Free energy of the spin-½ Kitaev model on the square–octagon lattice at T = 2

The infinite square–octagon lattice has sites A, B, C and D in each cell (x,y). With a bare letter meaning cell 0, the bonds of type 1 are the translates of A–B and C–D; those of type 2 are the translates of A–C and B–D; those of type 3 are the translates of A–D(0,−1) and B–C(−1,0). Each site has Pauli matrices X, Y, Z, and H is the sum of XᵢXⱼ over bonds of type 1, YᵢYⱼ over bonds of type 2 and ZᵢZⱼ over bonds of type 3. Bound f = −T ln tr e^(−H/T) per site.

Bounds are rounded outwards (lower ones down, upper ones up). Gaps and their scale Δ come from the printed numbers, and Δ is rounded up.

Cover the lattice with copies of a tile of N sites. The product of their Gibbs states gives Nf ≤ −T ln tr e^(−H_tile/T) + ⟨cut bonds⟩ (Gibbs–Bogoliubov). For a lower bound, put bonds related by H's symmetries in one class, and divide each coupling in the tile by the share of its class that the tiles keep. H is then the mean of that tiling's symmetric images, and as f is concave in H, Nf is at least the scaled tile's free energy.

The tile 1 = A, 2 = B, 3 = C, 4 = D has these levels.
even number of ↓: −2√2 (×2), 0 (×4), 2√2 (×2)
odd number of ↓: −2 (×4), 2 (×4)
The trace is 2e^(1.41421) + 4e^(1) + 4 + 4e^(−1) + 2e^(−1.414) ≈ 25.057, and the cut bonds average zero, so f ≤ −1.6105. It lacks a class of bond, and so gives no lower bound.

These are the bounds from the most compact tiles found, with times that leave out that search.
N | bonds kept | f ≥ | f ≤ | time
4 | 4 of 6 | – | −1.6105 | 0.01 s
8 | 9 of 12 | −1.8907 | −1.6337 | 0.04 s

Now order the sites by y, then x, then letter. Give each a shield, a few earlier sites, and let h be its bonds to earlier sites. By strong subadditivity, f is at least the mean over sites of ⟨h⟩ − T[S(site and shield) − S(shield)]. Each term alone is at least −T ln λmax(R), where R is e^(−h/T) traced over the site.
A has the earlier neighbour D(0,−1), and R = 2.255. Its shield then grows by C(−1,0), D(1,−1), D(−1,0).
B has the earlier neighbours A, C(−1,0), and R = 2.521. Its shield then grows by D(1,−1), D(−1,0).
C has the earlier neighbour A, and R = 2.255. Its shield then grows by B, D(1,−1), D(2,−1).
D has the earlier neighbours C, B, and R = 2.521. Its shield then grows by D(−1,0), D(−2,0).
So −(1/2) ln(2.255 × 2.521 × 2.255 × 2.521) gives f ≥ −1.74. The Markov entropy decomposition instead minimizes that mean over density matrices that agree wherever their images under H's symmetries overlap, with shields grown to k sites. Its gap to the best tiling's f ≤ −1.6337 is given relative to Δ = 0.344, the most that the best lower bound lets f lie below −T ln 2.
k | unknown averages | f ≥ | gap/Δ | time
1 | 10 | −1.7376 | 30% | 0.1 s
2 | 13 | −1.7340 | 29% | 0.1 s
3 | 111 | −1.7340 | 29% | 0.2 s
4 | 443 | −1.7300 | 28% | 0.8 s

These are some uncertified averages in the density matrices that attain those bounds.
average | k = 1 | k = 2 | k = 4
⟨XX⟩ on A, B | −0.437 | −0.424 | −0.418
⟨ZZ⟩ on A, D(0,−1) | −0.445 | −0.446 | −0.431

For comparison, the high-temperature series −T ln 2 − (3/4)T⁻¹ + (5/8)T⁻³ is no bound. It is set beside the bounds on f here.
T | k = 3 ≥ | tiles ≤ | series
8 | −5.639 | −5.614 | −5.638
4 | −2.957 | −2.908 | −2.950
2 | −1.734 | −1.633 | −1.683
1 | −1.280 | −1.083 | −0.818
1/2 | −1.152 | −0.861 | 3.153